Seven strictly correlated electrons in a super-Gaussian dot with a power-law core

In the continuous plane, seven electrons have a density ρ that is the sum of a part ∝ (1 + r²/4)⁻⁵, holding 2, and a part ∝ exp(−r³/125), holding 5. Pairs at distance d repel with w = 1/d. V is the least mean repulsion of any plan, a joint distribution of the 7 positions with density ρ.

Bounds on V are rounded outwards (lower ones down, upper ones up), and percentages come from the printed numbers unless stated otherwise.

A first bound uses only ∫r²ρ ≈ 2·(4/3) + 5·16.5 ≈ 85.2. As Σ_{i<j} d² = 7Σ|r_i|² − |Σr_i|², the mean d² of the 21 pairs is at most (1/3)·85.2 = 28.4, and since w is falling and convex in d², V is at least 21 times w at that d²: V ≥ 3.94.

Upper bounds. The mean number N(r) within r is 1, 2, … at r = 0.780, 1.38, 2.24, 3.17, 4.08, 5.16. Cut ρ into 1400 thin annuli of equal weight, deal them into 200 equally likely configurations, optimize each one's angles and rotate it at random. Placing electrons at N(r) = t, 1 + t, 2 + t, … for 0 < t < 1 gives V ≤ 5.5790, the zigzag t, 2 − t, 2 + t, 4 − t, 4 + t, … gives 5.5105, and annealing the deal gives 5.5018 (2 s).

Lower bounds. Suppose w ≥ g = u(r) + u(r′) + Σ_{l≤L} K_l(r, r′) cos lθ at all radii and mutual angles θ, where each kernel K_l is positive semidefinite. Summed over all pairs and self-pairs, its term is a sum of squared multipole moments, which average at least those of ρ (zero for l > 0). So V ≥ 6∫ρu + ½∬ρρK₀ − ½Σ∫ρK_l(r, r). A semidefinite program finds g in 18 radial splines, and interval arithmetic checks it everywhere, lowering it slightly where needed. Gaps to the best plan are relative to its repulsion:
L | unknowns | V ≥ | gap | time | g at r = r′ = 2.7
0 | 171 | 4.5651 | 17% | 3 s | 0.185
1 | 342 | 5.3553 | 2.7% | 5 s | 0.255 + 0.086 cos θ
2 | 513 | 5.4807 | 0.38% | 4 s | 0.292 + 0.138 cos θ + 0.031 cos 2θ
3 | 684 | 5.4941 | 0.14% | 9 s | 0.306 + 0.157 cos θ + 0.044 cos 2θ + 0.008 cos 3θ
4 | 855 | 5.4943 | 0.14% | 10 s | 0.305 + 0.157 cos θ + 0.044 cos 2θ + 0.008 cos 3θ
Terms of g under 0.0005 in size are left out.

So 5.4943 ≤ V ≤ 5.5018. What follows is uncertified. In the best plan, multipole fluctuations account for 12% of the unrounded gap (l = 0), 14% (l = 1), 5% (l = 2) and 5% (l = 3). The rest is any other l, w − g on the plan's pairs, and discretization.

The bound's derivative approximates the Kantorovich potential v = δV/δρ; a trap −v would balance the repulsion. The last three columns are averages over the best plan, for an electron at r and for the count within r:
r | N(r) | ρ | v − v(6.8) | r² × outward force | distance to nearest neighbour | count's variance
0.31 | 0.20 | 0.64 | 2.04 | 0.03 | 1.6 | 0.16
0.57 | 0.61 | 0.50 | 1.94 | 0.16 | 1.5 | 0.24
0.91 | 1.24 | 0.32 | 1.75 | 0.47 | 1.5 | 0.18
1.3 | 1.88 | 0.18 | 1.52 | 0.97 | 1.7 | 0.23
1.8 | 2.52 | 0.10 | 1.25 | 1.60 | 1.9 | 0.25
2.4 | 3.17 | 0.070 | 0.985 | 2.30 | 2.3 | 0.14
3 | 3.81 | 0.059 | 0.764 | 3.05 | 2.9 | 0.44
3.6 | 4.48 | 0.049 | 0.581 | 3.62 | 3.0 | 0.25
4.2 | 5.13 | 0.039 | 0.429 | 4.10 | 3.5 | 0.22
4.9 | 5.79 | 0.028 | 0.282 | 4.58 | 4.0 | 0.31
5.8 | 6.42 | 0.015 | 0.131 | 5.01 | 4.5 | 0.26
6.8 | 6.80 | 0.0057 | 0 | 5.39 | 5.3 | 0.16

How closely the rounded series for g follow w at r = r′ = 2.7:
θ | w | L = 1 | L = 2 | L = 4
15° | 1.419 | 0.338 | 0.452 | 0.500
30° | 0.716 | 0.329 | 0.427 | 0.463
45° | 0.484 | 0.316 | 0.390 | 0.410
60° | 0.370 | 0.298 | 0.346 | 0.354
75° | 0.304 | 0.277 | 0.301 | 0.302
90° | 0.262 | 0.255 | 0.261 | 0.261
105° | 0.233 | 0.233 | 0.229 | 0.232
120° | 0.214 | 0.212 | 0.208 | 0.213
150° | 0.192 | 0.181 | 0.188 | 0.191
180° | 0.185 | 0.169 | 0.185 | 0.184

Each program's dual is a relaxed pair distribution. In any plan 7 + 2⟨Σ_{i<j} cos lθ⟩ is a mean square, but these distributions need to keep it nonnegative only for l ≤ L:
l | L = 1 | L = 2 | L = 4 | plan
1 | 0.3 | 0.1 | 0.2 | 0.2
2 | −28 | 1.9 | 1.4 | 1.1
3 | 21 | −12 | 4 | 4
4 | 32 | 25 | 11 | 19
5 | −10 | −2.8 | 15 | 7
6 | −4 | 11 | 1.6 | 4

Some of the plan's configurations, as radii and angles from the outermost, with their repulsion before rounding:
6.5 at 0°, 5.6 at 113°, 2.9 at 216°, 2.6 at 296°, 1.8 at 36°, 1.5 at 137°, 0.22 at 280°: repulsion 5.43
5.4 at 0°, 4.7 at 87°, 3.8 at 233°, 2.5 at 156°, 2.0 at 307°, 1.1 at 50°, 0.38 at 215°: repulsion 5.52
5.6 at 0°, 4.9 at 96°, 3.4 at 197°, 3.1 at 282°, 1.3 at 18°, 1.3 at 124°, 0.51 at 252°: repulsion 5.55
5.5 at 0°, 4.6 at 93°, 3.4 at 276°, 3.4 at 190°, 1.3 at 9°, 1.1 at 117°, 0.62 at 248°: repulsion 5.57
6.8 at 0°, 4.0 at 94°, 3.8 at 269°, 2.9 at 182°, 1.7 at 1°, 0.78 at 105°, 0.73 at 258°: repulsion 5.49